Proving the ground-state spin of a C₈H₄ hydrocarbon with three squares as a site energy varies

The molecule is C₈H₄, with the SMILES C1=CC2=C1C1=CC=C21. Its eight carbons, numbered in that order, have one π orbital each, and the 10 bonds are 1–2–…–8, 1–4, 3–8 and 5–8. The Hamiltonian is H = −t Σ hᵢⱼ + U Σ nᵢ↑nᵢ↓, where hᵢⱼ = Σσ (c†ᵢσ cⱼσ + h.c.) hops along a bond. Here t = 1 and U = 4, so energies are in units of t.

Let H(λ) be this Hamiltonian with the energy of atoms 1, 2, 6 and 7 lowered by λ. E(S) is the finite model's lowest energy with eight electrons and total spin S. Which spin is lowest at each point of 3 ≤ λ ≤ 6?

Lower bounds are rounded down, intervals where the spin is proved are rounded inwards, and those that contain a crossing outwards. Percentages come from the printed intervals.

Values on a grid prove nothing in between, but each E is a minimum of functions linear in λ, and so is concave. It therefore lies above the chord through any two lower bounds, between their points, and below the straight line ⟨H(λ)⟩ of any one trial state, whose slope is that state's occupation of the shifted sites, with a minus sign. The lower bounds below come from verified Cholesky factorizations (the numbers of multiplets are 1764 for S = 0 and 2352 for S = 1; 27 s in all), and the lines from the lowest state at each point, rounded upwards.

λ | E(0) ≥ | line above E(0) | E(1) ≥ | line above E(1) | other spins ≥
3 | −18.0318 | −3.5032 − 4.8428λ | −17.8293 | −2.9383 − 4.9636λ | −17.0894
4 | −23.1116 | −1.8623 − 5.3122λ | −23.0691 | −1.0005 − 5.5171λ | −22.1140
4.2 | −24.1825 | −1.5193 − 5.3959λ | −24.1833 | −0.559 − 5.6248λ | −23.1628
4.5 | −25.8191 | −0.9977 − 5.5158λ | −25.8943 | 0.1158 − 5.7799λ | −24.7608
5 | −28.7441 | 2.4586 − 6.2405λ | −28.8446 | 1.2371 − 6.0163λ | −27.4838
5.35 | −30.9754 | 3.8122 − 6.5023λ | −30.9763 | 1.9894 − 6.1617λ | −29.4277
5.4 | −31.3014 | 3.9974 − 6.5368λ | −31.2849 | 2.0932 − 6.1811λ | −29.7075
6 | −35.3380 | 6.0838 − 6.9036λ | −35.0570 | 3.245 − 6.3836λ | −33.1014

The lines above E(0) from λ = 3 and 4 meet at λ ≈ 3.49574, at a height of −20.4324. The nearest rival chord, under E(1), is at −20.4269 there and clears both ends too, so S = 0 on that whole interval. Between λ = 4 and 4.2, the chord under E(1) minus the line −1.8623 − 5.3122λ above E(0) goes from 0.0420 to −0.00976, which gives S = 0 from 4 up to 4.162. Between λ = 5 and 5.35, the chord under E(0) minus the line 1.2371 − 6.0163λ above E(1) goes from 0.1003 to −0.025295, which gives S = 1 from 5 up to 5.279. The points were chosen one at a time, each near the middle of a long stretch that was still open. Using every interval's chords and the lines from its two ends, they decide this much:

point added | proved | share of the range left open
3 and 6 | S = 0 on (3, 3.22) and (5.76, 6) | 85%
4 | S = 0 on (3, 4.06) and (5.7, 6) | 55%
5 | S = 0 on (3, 4.09) and (5.6, 6); S = 1 on (4.74, 5.17) | 36%
4.5 | S = 0 on (3, 4.12) and (5.6, 6); S = 1 on (4.3, 5.17) | 20%
5.4 | S = 0 on (3, 4.12) and (5.37, 6); S = 1 on (4.3, 5.32) | 7.7%
4.2 | S = 0 on (3, 4.193) and (5.363, 6); S = 1 on (4.198, 5.321) | 1.6%
5.35 | S = 0 on (3, 4.193) and (5.3537, 6); S = 1 on (4.1976, 5.3508) | 0.25%

The singlet and the triplet cross somewhere in 4.1930 ≤ λ ≤ 4.1976. At λ = 4.2 their lines' slopes are −5.3959 and −5.6248, so raising λ favours the triplet. The triplet and the singlet cross somewhere in 5.3508 ≤ λ ≤ 5.3537. At λ = 5.35 their lines' slopes are −6.1617 and −6.5023, so raising λ favours the singlet.